Second-order bounds on the dipole moment μ_y of fluoramine

Fluoramine, NH₂F, has the mirror plane yz, with z pointing from N to F and the NH₂ bisector tilted by ω from −z towards +y. It has N–H = 1.03 Å, N–F = 1.42 Å, ∠HNH = 104° and ω = 70°. Ĥ is the Coulomb Hamiltonian of 14 electrons (4 more are frozen) in 10 orbitals: 3a′² 4a′² 1a″² 5a′² 6a′² 2a″² 7a′² of Hartree–Fock (RHF) in cc-pVDZ, and the 3 virtual combinations closest to the STO-3G space. Its rounded integrals define a finite-basis problem, not the continuum one. Energies are in Eh, with totals counted from E(RHF) = −154.971 Eh. The Fock levels are 3a′ −1.593 (84% on F), 4a′ −1.127 (57% on N), 1a″ −0.731 (40% on N), 5a′ −0.692 (66% on F), 6a′ −0.649 (74% on F), 2a″ −0.576 (63% on F), 7a′ −0.462 (75% on N), 8a′ 0.375 (63% on N), 9a′ 0.544 (60% on H) and 3a″ 0.562 (58% on H). Percentages are uncertified weights of orbitals on sets of like atoms and, below, of vectors in excitations i → a of the RHF determinant (only the largest are listed).

ψ is the lowest of 2528 ¹A′ states (in Cs), and A is the dipole moment μ_y, Σqy over all charges q, about the centre of nuclear charge (in D). Operators are projected on these states. Enclose ⟨A⟩ in ψ with a width quadratic in the error of the trial states φ: the normalized Møller–Plesset wavefunctions through a given order. A sharp floor under the second level may be used. Bounds are rounded outwards. Widths are taken from the printed bounds; other table entries, intermediate steps and diagnostics use unrounded values.

As exceptions, shares of the width and ratios quoted in the text come from the printed numbers. The bound s on the sine of φ's angle to ψ is rounded up.

The one-electron matrix of A has the rounded eigenvalues −3.09, −2.83, −1.29, −1.18, 0.28, 0.31, 0.32, 0.48, 1.8, 2.24, and the frozen electrons add 1.27. Filling the unrounded ones from either end with 7 pairs gives A₋ = −13.7 ≤ A ≤ A₊ = 9.9. The second ¹A′ level (85% 7a′ → 8a′), rounded down, is β = 0.247. A verified Cholesky factorization of Ĥ − β plus a rank-one term proves that only ψ lies below it (this step needs the whole matrix, and is not timed below). Let E and a be the means in φ, r = (Ĥ − E)φ, σ = ‖r‖ and f = (A − a)φ. By Temple and Eckart, the sine of φ's angle to ψ is at most s = σ/√(σ² + (β − E)²).

For x ⊥ φ, subtracting [Ĥ, |x⟩⟨φ| − |φ⟩⟨x|] from A leaves ⟨A⟩ unchanged since ψ is an eigenstate (the hypervirial theorem). In φ, the mean becomes a′ = a − 2⟨r, x⟩ and the spread ρ = ‖f − Kx‖, where K is Ĥ − E projected off φ. Splitting ψ along and across φ then puts ⟨A⟩ between a′ ∓ 2sρ + s²(A∓ − a′ ∓ 2σ‖x‖), and solving Kx ≈ f removes the term linear in s.

Order 4 has E = −0.0874 and σ = 0.01247, so s = 0.01247/√(0.01247² + 0.3344²) ≈ 0.0373. It has a = 1.8305, ‖f‖ = 2.529 and ⟨r, f⟩ = 0.00317. On f, K has mean 0.94066 and root mean square 0.96526, so the best multiple is x = (0.94066/0.96526²) f = 1.01 f, with ρ = 2.529×√(1 − (0.94066/0.96526)²) ≈ 0.567. With x minimizing ρ among m vectors f, Kf, …:
m | ms | ρ | ‖x‖ | a′ | 2sρ | lower | upper
0 | – | 2.53 | 0 | 1.8305 | 0.189 | 1.62 | 2.04
1 | 66 | 0.567 | 2.55 | 1.8241 | 0.0423 | 1.76 | 1.88
2 | 120 | 0.286 | 2.79 | 1.8226 | 0.0213 | 1.779 | 1.856
4 | 200 | 0.151 | 2.91 | 1.8223 | 0.0113 | 1.789 | 1.845
8 | 290 | 0.0520 | 2.98 | 1.8224 | 0.00388 | 1.796 | 1.838
16 | 470 | 0.00465 | 3.01 | 1.8228 | 0.000347 | 1.800 | 1.835
32 | 810 | 9.07×10⁻⁶ | 3.01 | 1.8228 | 6.76×10⁻⁷ | 1.801 | 1.835

At m = 16 the bounds are 1.8228 − 0.000347 − 0.00139×(15.52 + 0.075) and 1.8228 + 0.000347 + 0.00139×(8.08 + 0.075). The two terms in ρ are then 2.0% of the width, against 90% at m = 0. The last x is 24% 2a″ → 3a″, 23% 1a″ → 3a″ and 21% 7a′ → 9a′, and its largest contributions to a′ − a are −0.0023 (7a′ → 9a′), 0.0013 (7a′ → 8a′) and −0.0011 (1a″ → 3a″).

Diagonalization gives 1.82266, from which these errors are counted. Each row uses the first m within 15% of its best width (before clipping to A's range), and the last column divides its width by 0.122, the distance from RHF's 1.945 to the uncertified true 1.823 (A₋ or A₊ marks a bound no better than that):
φ | dimension | σ | s | error of a | of the last a′ | width at m = 0 | m used | lower | upper | relative width
RHF | 1 | 0.398 | 0.850 | 0.12 | 0.016 | 24 | 1 | −13 | A₊ | 190
order 1 | 136 | 0.132 | 0.378 | 0.11 | 0.0012 | 7.4 | 4 | −0.7 | 3.3 | 33
order 2 | 1528 | 0.0565 | 0.168 | 0.056 | 0.00062 | 2.5 | 8 | 1.35 | 2.08 | 6.0
order 3 | 2528 | 0.0261 | 0.0779 | 0.022 | 0.00028 | 0.94 | 8 | 1.71 | 1.89 | 1.5
order 4 | 2528 | 0.0125 | 0.0373 | 0.0078 | 9.8×10⁻⁵ | 0.42 | 16 | 1.800 | 1.835 | 0.29
order 6 | 2528 | 0.00300 | 0.00898 | 0.00046 | 9.4×10⁻⁶ | 0.094 | 16 | 1.8213 | 1.8235 | 0.018
order 8 | 2528 | 0.000948 | 0.00284 | −0.00018 | 9.3×10⁻⁷ | 0.029 | 32 | 1.82253 | 1.82273 | 0.0016

From order 1 to order 8, s falls 130-fold, the plain width 260-fold and the corrected one 20000-fold. The RHF value, 1.944565, is first excluded by order 3, and order 8 proves that correlation in this space lowers ⟨A⟩ by 0.12183 to 0.12204 D. ⟨A⟩ is positive, as order 2 is the first to prove. Of the uncertified shift, −0.122, changes of occupation (chiefly 5a′ −0.020, 6a′ −0.027, 8a′ +0.055, 9a′ +0.024 and 3a″ +0.027) supply −0.081. The other −0.041 is off-diagonal, A_pq times the density matrix, with its largest terms from 7a′–9a′ (2×0.719×(−0.0229) ≈ −0.033), 2a″–3a″ (2×1.06×(−0.0155) ≈ −0.033) and 4a′–7a′ (2×1.67×0.00703 ≈ 0.023).

Changing N–F from 1.42 Å, with new orbitals, order 8 gives:
N–F | RHF | range | s | m | ρ | a′ | lower | upper
1.20 Å | 1.78 | [−13.6, 9.9] | 0.0017 | 16 | 0.00099 | 1.682833 | 1.682787 | 1.682860
1.70 Å | 2.07 | [−13.8, 9.8] | 0.012 | 16 | 0.0092 | 1.8654 | 1.8632 | 1.8666
1.90 Å | 2.14 | [−13.8, 9.7] | 0.028 | 16 | 0.010 | 1.840 | 1.827 | 1.847
2.30 Å | 2.23 | [−13.8, 9.7] | 0.14 | 8 | 0.084 | 1.72 | 1.41 | 1.90

So ⟨A⟩ rises at each step up to 1.70 Å.